Is the CCSD density matrix that of any state? HNONH with its H1–N1–O–N2 dihedral at 30°, (8e, 7o)

The model geometry is planar C2v, with these bond lengths in Å: each N–O 1.27; N1–H1, N2–H2 1.04. Angles: N2–O–N1 129°, H1–N1–O 107°. Dihedral: N2–O–N1–H1 0°. From there the two halves turn rigidly about N1–O, until the dihedral H1–N1–O–N2 is 30°. H is the Coulomb Hamiltonian of 8 electrons in the 7 natural orbitals of a singlet CASSCF/cc-pVDZ solution, with 8 inner orbitals kept full. This finite model is defined by its integrals in double precision, and its lower bounds say nothing about the continuum.

Orbitals (main atomic weights):
1: π(N–O); O 2p 71%, N1 2p 16%
2: σ(N1–H1); N1 2p 52%, H1 1s 26%
3: σ(N1–O); O 2p 43%, N1 2p 39%
4: nonbonding; N2 2p 50%, N1 2p 49%
5: π*(N–O); N2 2p 38%, N1 2p 36%
6: σ*(N1–O); N1 2p 36%, O 2p 23%, N1 2s 17%
7: σ*(N1–H1); H1 1s 47%, N1 2p 39%

The determinant Φ with occupations |2222000⟩ lies at −184.6750 hartree. E is H's lowest singlet eigenvalue, in millihartree (mEh) from there, and −E will be called the correlation energy. Which positivity conditions do the CCSD moments break, and does that take the CCSD energy below E?

Energy bounds are rounded outwards (lower ones down, upper ones up), and the Hartree–Fock, MP2, CCSD and CCSD(T) energies towards E. The bounds' gaps, and the percentages that follow, come from the printed numbers.

⟨H⟩ is linear in the one- and two-electron density matrices (the moments), so its minimum under conditions that every state obeys is a lower bound, here certified in interval arithmetic. The minimizing moments are called the optimum. With annihilators a, occupations n = a†a and their total N, ⟨B†B⟩ ≥ 0 for any linear combination B of monomials aa (D), a†a† (Q) or a†a (G). For aaa (T1) or a†aa (T2), the three-electron terms cancel in ⟨B†B + BB†⟩ ≥ 0. The moments are spin-invariant, and obey the sum rules ⟨X(N − 8)⟩ = ⟨XS_z⟩ = 0 for X = 1 or a†a.

Full CI (490 singlet functions) gives a state Ψ with the leading weights |2222000⟩ 0.844, |2220200⟩ 0.117, |1212110⟩ 0.0055, |0222200⟩ 0.0036, |2202020⟩ 0.0031, |2022002⟩ 0.0024. Ψ proves E ≤ −152.201 and is numerically exact, so a lower bound's gap to that is its own slack. MP2, CCSD (iterated from the CISD amplitudes) and CCSD(T) are floating-point values for the same H, on the restricted Hartree–Fock solution that Φ relaxes to. Its HOMO–LUMO gap is 0.43 hartree. In mEh from Φ, it lies at −3.969, MP2 at −115.481, CCSD at −147.011 and CCSD(T) at −151.084.

The CCSD moments are symmetrized matrix elements between its left (Λ) and right states. They obey the sum rules and give its energy, but since the two states differ, squares need not be positive. Like the optima, they are uncertified. In this selection, n with no arrow counts both spins, and S is an orbital's spin.
rounded mean of | Ψ | CCSD | DQG+T1+T2 | DQG
n₁ | 1.982 | 1.985 | 1.982 | 1.979
n₂ | 1.976 | 1.977 | 1.975 | 1.971
n₃ | 1.970 | 1.973 | 1.970 | 1.968
n₄ | 1.751 | 1.775 | 1.752 | 1.745
n₅ | 0.266 | 0.240 | 0.266 | 0.274
n₆ | 0.030 | 0.028 | 0.031 | 0.033
n₇ | 0.024 | 0.023 | 0.024 | 0.030
a†₅↑a†₅↓a₄↓a₄↑ | −0.321 | −0.309 | −0.320 | −0.324
a†₆↑a†₆↓a₃↓a₃↑ | −0.061 | −0.060 | −0.061 | −0.064
a†₅↑a†₅↓a₁↓a₁↑ | −0.056 | −0.054 | −0.056 | −0.063
S₃·S₆ | −0.006 | −0.004 | −0.005 | −0.007
S₁·S₅ | −0.005 | −0.004 | −0.005 | −0.004

An eigenvalue is the least value of a condition's mean square over B with coefficients of norm 1. For the CCSD moments:
condition | eigenvalue | its operator B
D | −0.00013 | 0.62 a₇↓a₇↑ + 0.48 a₇↓a₅↑ − 0.48 a₇↑a₅↓ − 0.18 a₇↓a₆↑ + 0.18 a₇↑a₆↓ + …
Q | −0.00024 | 0.74 a†₄↑a†₄↓ − 0.35 a†₂↑a†₂↓ − 0.34 a†₃↑a†₃↓ + 0.27 a†₅↑a†₅↓ − 0.17 a†₁↑a†₄↓ + …
G | −0.00042 | 0.33 a†₃↑a₇↑ + 0.33 a†₃↓a₇↓ − 0.33 a†₂↑a₆↑ − 0.33 a†₂↓a₆↓ + 0.31 a†₂↑a₇↑ + …
T1 | −0.00016 | 0.64 a₆↑a₅↓a₁↑ + 0.46 a₅↓a₅↑a₃↑ − 0.35 a₆↑a₅↑a₁↓ − 0.29 a₆↓a₅↑a₁↑ − 0.17 a₅↓a₅↑a₂↑ + …
T2 | −0.00090 | 0.53 n₅↓a₅↑ + 0.32 a†₅↓a₄↓a₄↑ − 0.32 a†₃↑a₆↑a₁↑ − 0.26 n₄↓a₅↑ − 0.23 a†₃↓a₆↓a₁↑ + …

CCSD violates D, for example on orbitals 1 [π(N–O)], 2 [σ(N1–H1)], 3 [σ(N1–O)], 6 [σ*(N1–O)] and 7 [σ*(N1–H1)]. Take B₁ = a₃↑a₁↑, B₂ = a₃↑a₂↑ and B₃ = a₇↑a₆↑.
rounded mean of | Ψ | CCSD
B₁†B₁ = n₁↑n₃↑ | 0.977704 | 0.980062
B₂†B₂ = n₂↑n₃↑ | 0.973443 | 0.975153
B₃†B₃ = n₆↑n₇↑ | 0.000380 | 0.000161
B₁†B₂ = n₃↑a†₁↑a₂↑ | 0.000191 | 0.000391
B₁†B₃ = a†₁↑a†₃↑a₇↑a₆↑ | −0.004124 | −0.003980
B₂†B₃ = a†₂↑a†₃↑a₇↑a₆↑ | 0.012481 | 0.012193
For B = B₁ − 3B₂ + 212B₃, the last column gives ⟨B†B⟩ = 0.980062 + 9×0.975153 + 44944×0.000161 − 6×0.000391 − 424×0.003980 − 1272×0.012193 = −0.206939, against 9.191857 in Ψ.

CCSD violates Q, for example on orbitals 1 [π(N–O)], 4 [nonbonding] and 5 [π*(N–O)]. Take B₁ = a†₅↑a†₅↓, B₂ = a†₄↑a†₄↓ and B₃ = a†₁↑a†₅↓.
rounded mean of | Ψ | CCSD
B₁†B₁ = (1−n₅↑)(1−n₅↓) = 1 − n₅↑ − n₅↓ + n₅↑n₅↓ | 0.85984 | 0.87340
B₂†B₂ = (1−n₄↑)(1−n₄↓) = 1 − n₄↑ − n₄↓ + n₄↑n₄↓ | 0.12072 | 0.10915
B₃†B₃ = (1−n₁↑)(1−n₅↓) = 1 − n₁↑ − n₅↓ + n₁↑n₅↓ | 0.00403 | 0.00370
B₁†B₂ = a₅↓a₅↑a†₄↑a†₄↓ = a†₄↑a†₄↓a₅↓a₅↑ | −0.32084 | −0.30878
B₁†B₃ = −(1 − n₅↓)a†₁↑a₅↑ | −0.00023 | −0.00100
B₂†B₃ = a₄↓a₄↑a†₁↑a†₅↓ = a†₁↑a†₅↓a₄↓a₄↑ | 0.00172 | −0.00021
For B = 5B₁ + 14B₂ + 2B₃, the last column gives ⟨B†B⟩ = 25×0.87340 + 196×0.10915 + 4×0.00370 − 140×0.30878 − 20×0.00100 − 56×0.00021 = −0.01776, against 0.34736 in Ψ.

CCSD violates G, for example on orbitals 2 [σ(N1–H1)], 3 [σ(N1–O)], 4 [nonbonding], 5 [π*(N–O)] and 7 [σ*(N1–H1)]. Take B₁ = a†₅↑a₂↓, B₂ = a†₅↑a₃↓ and B₃ = a†₄↑a₇↓.
rounded mean of | Ψ | CCSD
B₁†B₁ = n₂↓(1−n₅↑) = n₂↓ − n₂↓n₅↑ | 0.858047 | 0.870115
B₂†B₂ = n₃↓(1−n₅↑) = n₃↓ − n₃↓n₅↑ | 0.857345 | 0.869696
B₃†B₃ = (1−n₄↑)n₇↓ = n₇↓ − n₄↑n₇↓ | 0.002537 | 0.000953
B₁†B₂ = (1 − n₅↑)a†₂↓a₃↓ | −0.000777 | −0.000999
B₁†B₃ = a†₂↓a₅↑a†₄↑a₇↓ = a†₂↓a†₄↑a₇↓a₅↑ | 0.020157 | 0.019431
B₂†B₃ = a†₃↓a₅↑a†₄↑a₇↓ = a†₃↓a†₄↑a₇↓a₅↑ | 0.021923 | 0.021652
For B = B₁ + B₂ − 40B₃, the last column gives ⟨B†B⟩ = 0.870115 + 0.869696 + 1600×0.000953 − 2×0.000999 − 80×0.019431 − 80×0.021652 = −0.024027, against 2.406638 in Ψ.

The lower bounds L are:
conditions | L | gap over −E | seconds
DQ | −552.817 | 263% | 0.3
DQG | −160.919 | 5.7% | 0.5
DQG+T1 | −155.434 | 2.1% | 1.1
DQG+T1+T2 | −152.624 | 0.28% | 9.5
Each comes with an identity ⟨H⟩ − L = a sum of squares, which holds for any moments that obey the sum rules. Split by condition, the certificates found give, in mEh:
certificate | moments | D | Q | G | T1 | T2 | rounding | ⟨H⟩ − L
DQ | Ψ | 130.821 | 269.795 | – | – | – | 0.000 | 400.616
DQ | CCSD | 132.108 | 273.698 | – | – | – | 0.000 | 405.806
DQG | Ψ | 0.367 | 1.683 | 6.667 | – | – | 0.001 | 8.718
DQG | CCSD | 0.336 | 2.045 | 11.526 | – | – | 0.001 | 13.908
DQG+T1 | Ψ | 0.021 | 0.221 | 1.443 | 1.547 | – | 0.001 | 3.233
DQG+T1 | CCSD | 0.019 | 0.514 | 6.190 | 1.700 | – | 0.000 | 8.423
DQG+T1+T2 | Ψ | 0.000 | 0.007 | 0.234 | 0.002 | 0.181 | −0.001 | 0.423
DQG+T1+T2 | CCSD | 0.000 | 0.205 | 1.703 | 0.002 | 3.703 | 0.000 | 5.613

CCSD is at least 5.190 mEh above E (about 3.4% of −E), although no state has its moments. CCSD(T) is at least 1.117 mEh above E (about 0.73% of −E). MP2 is at least 36.720 mEh above E (about 24% of −E).